Zero-point energy of H₂S with the exact kinetic energy

In H₂S, let ρ₁ and ρ₂ be the vectors from the central S to the two H atoms, in units of 1.342 Å, and θ the angle between them. Put uᵢ = 1/|ρᵢ|, zᵢ = 1 − uᵢ and d = cos θ + 0.043. With the commonest isotopes and the centre of mass removed, in cm⁻¹,

H = −9.288(∇₁² + ∇₂²) − (0.5411∇₁ + 0.5411∇₂)² + V₁ + V₂ + 9.288(u₁² + u₂²)(1050d² + 40d³) + W,
Vᵢ = 188000zᵢ² − 55000zᵢ³ + 20000zᵢ⁶,
W = −860z₁z₂ − 4400(z₁u₁d + z₂u₂d).

The potential was fitted to B3LYP/def2-TZVPP gradients near equilibrium, except for the sixth powers, which were added to keep each Vᵢ above most of its quadratic term. The rounded numbers define H. Bound the lowest of its levels E₀ ≤ E₁ ≤ … with zero angular momentum and no exchange symmetry imposed. All claims are about this model, not about experiment.

Bounds, including any figure marked "at least", are rounded outwards (lower ones down, upper ones up), and the coefficients of inequalities in the safe direction. Gaps and percentages come from the printed bounds.

Three steps lead to a solvable operator below H. The term with the sum of gradients is the central S atom's kinetic energy, which is nonnegative and is dropped. By Sturm's theorem Vᵢ ≥ 151000zᵢ². And completing squares, −860z₁z₂ ≥ −430(z₁² + z₂²) and −4400zᵢuᵢd ≥ −4350zᵢ² − 120·9.288uᵢ²d².

At zero angular momentum ψ depends only on the lengths ρᵢ and on c = cos θ, and on ρ₁ρ₂ψ each −∇ᵢ² acts as −∂²/∂ρᵢ² + uᵢ²L², with L² = −∂_c(1 − c²)∂_c. What is left therefore separates, since both bonds see the same angular operator L² + 930d² + 40d³. Its lowest levels λ are at least 29.7, 89.59 and 148.42, as found in Legendre polynomials with the potential among high degrees replaced by its minimum.

Each bond is then a Kratzer problem k(−∂²/∂ρ² + λu²) + Dz², with levels D(1 − g/n²) for g = D/k and n = v + ½ + √(g + λ + ¼), v = 0, 1, …. For S–H, k = 9.288 and D = 151000 − 430 − 4350 = 146220, so g ≈ 15742.9 and the lowest has n − √g ≈ 0.619294 and an energy of at least 1432.79. Adding the two bonds' energies at the same λ, for quanta (v₁, v₂, angular), gives E₀ ≥ 2865.58 from (0, 0, 0), E₁ ≥ 3956.62 from (0, 0, 1), E₂ ≥ 5020.36 from (0, 0, 2) and E₃ ≥ 5135.12 from (0, 1, 0) (100 ms).

That bound on E₀ is 391 under the best upper bound below, or 12% of E₀. In the best trial state below (uncertified), the central atom's kinetic energy accounts for 49 of it, the lowered stretching curves for 260 and the cross terms for 67; the other 15 is gained by relaxing the state.

Now take ρ₁^140.4 exp(−140ρ₁) ρ₂^140.4 exp(−140ρ₂) (1 − cos θ)^17(1 + cos θ)^15 times a polynomial in ρ₁, ρ₂ and cos θ. All integrals are rational multiples of its norm (4.0 s). The Ritz energy ε is an upper bound, and with E₁ ≥ 3956.62 and the variance σ², Temple's lower bound is ε − σ²/(3956.62 − ε), provided that the denominator is positive.

degree | functions | ε | σ² | Temple's bound | gap/E₀
0 | 1 | 3266 | 15590 | 3242 | 0.74%
2 | 10 | 3257.2 | 2471 | 3253.5 | 0.11%
4 | 35 | 3256.766 | 55.13 | 3256.686 | 0.0025%
6 | 84 | 3256.7586 | 6.176 | 3256.7496 | 0.00028%
8 | 165 | 3256.7580 | 0.8664 | 3256.7566 | 4.3×10⁻⁵%
10 | 286 | 3256.75785 | 0.1592 | 3256.75762 | 7.1×10⁻⁶%

So 3256.75762 ≤ E₀ ≤ 3256.75785 for H₂S. The harmonic frequencies of this H are 2689.0, 2678.2 and 1220.7, and half their sum, 3293.95, is too high by at least 37. The best state has ⟨zᵢ⟩ = 0.0103 and ⟨d⟩ = 0.00058, uncertified.

Gaps and ratios use the printed bounds unless stated. Intermediate decimals and uncertified values are each rounded from full precision, but the half sum and the gain from relaxing use the printed ones. The final lower bound is the row of degree 10.